Temple and Schur bounds for Fe₃Co as a sulfide-bridged cubane

Sites 1, 4 are Fe²⁺ (s = 2); site 2 is Fe³⁺ (s = 5/2); site 3 is Co²⁺ (s = 3/2). H = Σ J Sᵢ·Sⱼ over 6 bonds (model values, cm⁻¹):
J = 180 on 3–4
J = 170 on 1–2
J = 150 on 1–3, 2–3, 2–4
J = 100 on 1–4
Bound E(S), the lowest energy of total spin S, and find the ground state's spin.

Bounds are rounded outwards (lower ones down, upper ones up), and the squared elements w and the terms of Schur's sum are rounded up. Errors and differences come from the printed numbers.

With S(…) summing spins, H is H₀ = 100 S₁·S₄ + 150 S(1,4)·S₃ + 150 S(1,3,4)·S₂ plus V = 20 S₁·S₂ + 30 S₃·S₄. If S(1,4) and S(1,3,4) have spins a and b, H₀ has Kambe's levels ε = −25 a(a+1) + 75 S(S+1) − 1537.5. Piece by piece,
  20 S₁·S₂ ≥ −20×2×(5/2 + 1) = −140
  30 S₃·S₄ ≥ −30×(3/2)×(2 + 1) = −135
So V ≥ −140 − 135 = −275.

By Weyl, a sector's nth level is at least its nth ε − 275; ρ is this bound for n = 2. Its first Kambe state has ⟨H⟩ = η ≥ E, where each bond of V adds J × projection factors × the dot product of the groups it joins. V's squared elements w to other states follow from 6j symbols, and only nonzero ones are listed. Temple gives E ≥ η − Σw/(ρ − η) if η < ρ. The Schur complement gives E ≥ L if L < ρ and Σ w/(ε − 275 − L) ≤ η − L.

S = 0, 4 multiplets: (a, b) = (4, 5/2) at ε = −2037.5, (3, 5/2) at −1837.5, (2, 5/2) at −1687.5, (1, 5/2) at −1587.5.
  η = −2037.5 + 20×(5/7)×(−35/4) + 30×(1/2)×(−15/2) = −2275, and ρ = −2112.5.
  To (3, 5/2) at −1837.5: w = (20 + 30)²×135/112 < 3014
  Temple: E ≥ −2275 − 3014/162.5 ≥ −2293.6.
  Schur: L = −2291.9 works, as 3014/179.4 ≤ 16.81 ≤ 16.9.

S = 1, 11 multiplets: (a, b) = (4, 5/2) at ε = −1887.5, (4, 7/2) at −1887.5, (3, 3/2) at −1687.5, (3, 5/2) at −1687.5, …
  η = −1887.5 + 20×(5/7)×(−31/4) + 30×(1/2)×(−15/2) = −14775/7, between −2110.72 and −2110.71. The lowest ε is degenerate, so Weyl's E ≥ −2162.5 stands.

Diagonalization certifies −2285.301 ≤ E(0) ≤ −2285.300. Errors from that upper end, relative to η − E ≈ −2275 + 2285.3 = 10.3, with Schur and Ritz keeping the lowest Kambe states exactly:
  Weyl: ≥ −2312.5 (264%)
  Temple: ≥ −2293.6 (81%)
  1 state: ≥ −2291.9 (64%), ≤ −2275 (100%)
  2 states: ≥ −2285.68 (3.7%), ≤ −2284.72 (5.6%)
  3 states: ≥ −2285.316 (0.16%), ≤ −2285.277 (0.22%)
Second-order perturbation theory, −2275 − 3014/200 ≈ −2290.1, is too low by 47% of η − E.

For other spins Weyl gives E(2) ≥ −1862.5 from (4, 5/2), E(3) ≥ −1412.5 from (4, 5/2), E(4) ≥ −812.5 from (4, 5/2), and no less for the rest. So S = 0 is lowest, by between −2162.5 + 2285.3 = 122.8 and −2110.71 + 2285.301 = 174.591 cm⁻¹.